A moment hierarchy for spins 1/2 on a polyhedron of 9 quadrilaterals and 6 pentagons

All 20 sites have spin s = 1/2. H = Σ J Sᵢ·Sⱼ over 33 bonds:
J = 1 on the path 1–2–…–20, 1–4, 1–9, 2–19, 3–18, 4–8, 5–17, 6–11, 6–13, 7–10, 9–20, 12–15, 12–20, 14–17, 16–19
It has 1,048,576 states and 6 site symmetries. Enclose its ground-state energy E₀.

Bounds are rounded outwards (lower ones down, upper ones up). Gaps and percentages come from the printed bounds.

Luttinger–Tisza. As a matrix, J + diag(μ) ⪰ 0 for μ = 2.77 on {1,8,11,13,16,18}, 2.67 on {2,3,7,10,14,15}, 3.28 on {4,6,9,12,17,19} and 1.67 on {5,20}. Then H + ½Σ μSᵢ² is a sum of squares, and E₀ ≥ −½Σ μ s(s+1) = −½(6×2.77×0.75 + 6×2.67×0.75 + 6×3.28×0.75 + 2×1.67×0.75) ≥ −20.873. With s² instead, unentangled states have ⟨H⟩ ≥ −6.958.

Or split H into solvable pieces and their symmetry images, and add up the minima. S(A) sums the spins on the sites A:
  0.5 S₄·S(1,3,5,8) ≥ −0.5×(1/2)×(2 + 1) = −0.75 [6 images]
  0.5 S₁·S(2,4,9) ≥ −0.5×(1/2)×(3/2 + 1) = −0.625 [6 images]
  0.5 S₂·S(1,3,19) ≥ −0.5×(1/2)×(3/2 + 1) = −0.625 [6 images]
  0.5 S₅·S(4,6,17) ≥ −0.5×(1/2)×(3/2 + 1) = −0.625; likewise S₂₀·S(9,12,19)
Pairs in several pieces get their full J: 2×0.5 = 1 on 1–2, 1–4, 1–9, 2–3, 2–19, 4–5 (and pairs equivalent by symmetry). So E₀ ≥ −6×0.75 − 6×0.625 − 6×0.625 − 2×0.625 = −13.25. Luttinger–Tisza's optimum would make 0.5 S₄·S(1,3,5,8) ≈ −1.23, below its minimum.

Singlets on 1–4, 2–19, 3–18, 5–6, 7–8, 9–20, 10–11, 12–13, 14–17, 15–16 give E₀ ≤ −10×0.75 = −7.5.

Matrix-product states of spin 1 keeping 10, 30, 100 and 300 multiplets (5 s) certify E₀ ≤ −10.871, −11.016, −11.033 and −11.034. From below, minimize ⟨H⟩ over moments that obey ⟨O†O⟩ ≥ 0 for O in a growing span of operators, and two commutator conditions that any ground state meets. Quadratics are Sᵢ·Sⱼ, Sᵢ×Sⱼ and the symmetric traceless tensors SᵢᵃSⱼᵇ. Gaps are relative to the best trial energy, −11.034:
  the identity and the 20 spins, which is Luttinger–Tisza with the best μ (37 moments, <0.1 s): E₀ ≥ −20.814, gap 89%
  + quadratics on the 33 bonds (280 moments, 0.2 s): E₀ ≥ −12.006, gap 8.8%
  + quadratics on 93 pairs within distance 2 (1523 moments, 4 s): E₀ ≥ −11.779, gap 6.8%
  + ⟨[H, Sᵢ·Sⱼ×Sₖ]⟩ = 0 on connected sites (1523 moments, 4 s): E₀ ≥ −11.769, gap 6.7%
  + ⟨[O†, [H, O]]⟩ ≥ 0 on bonds (1523 moments, 4 s): E₀ ≥ −11.675, gap 5.8%
So −0.5838 ≤ E₀/20 ≤ −0.5517. Entanglement gains at least −6.958 + 11.034 = 4.076, and the enclosure's width, 0.641, is 16% of that.

The quadratics gain 9.035 in reaching −11.779. That bound falls to −11.871 (1% of the gain lost) without Sᵢ·Sⱼ, falls to −12.020 (3% of the gain lost) without Sᵢ×Sⱼ and falls to −11.797 (under 1% of the gain lost) without the tensors.

Uncertified mean ⟨Sᵢ·Sⱼ⟩ in the last relaxation (trial state in brackets), for 48 of the 190 pairs:
  distance 1: −0.397 (−0.306) on 6 pairs like 1–2, −0.406 (−0.443) on 6 pairs like 1–4, −0.327 (−0.321) on 6 pairs like 1–9, −0.457 (−0.497) on 3 pairs like 2–3, −0.286 (−0.301) on 6 pairs like 2–19, −0.301 (−0.219) on 6 pairs like 4–5
  distance 2: 0.207 (0.200) on 6 pairs like 1–3
  distance 3: 0.019 (0.004) on 6 pairs like 1–6
  distance 4: 0.011 (0.017) on 3 pairs like 1–13
The pieces' gap of 20% arises as the trial state's unrounded correlations give 0.5 S₄·S(1,3,5,8) ≈ −0.64 against −0.75, 0.5 S₁·S(2,4,9) ≈ −0.53 against −0.625, 0.5 S₂·S(1,3,19) ≈ −0.55 against −0.625 and 0.5 S₅·S(4,6,17) ≈ −0.33 against −0.625.

With ⟨H⟩ at most the trial energy, quadratics and commutators certify that in any ground state ⟨Sᵢ·Sⱼ⟩, averaged over the 6 pairs like 4–5, is in [−0.394, −0.082], out of [−0.75, 0.25]. Likewise S(S+1) ≤ 7.9, so the total spin is at most 2.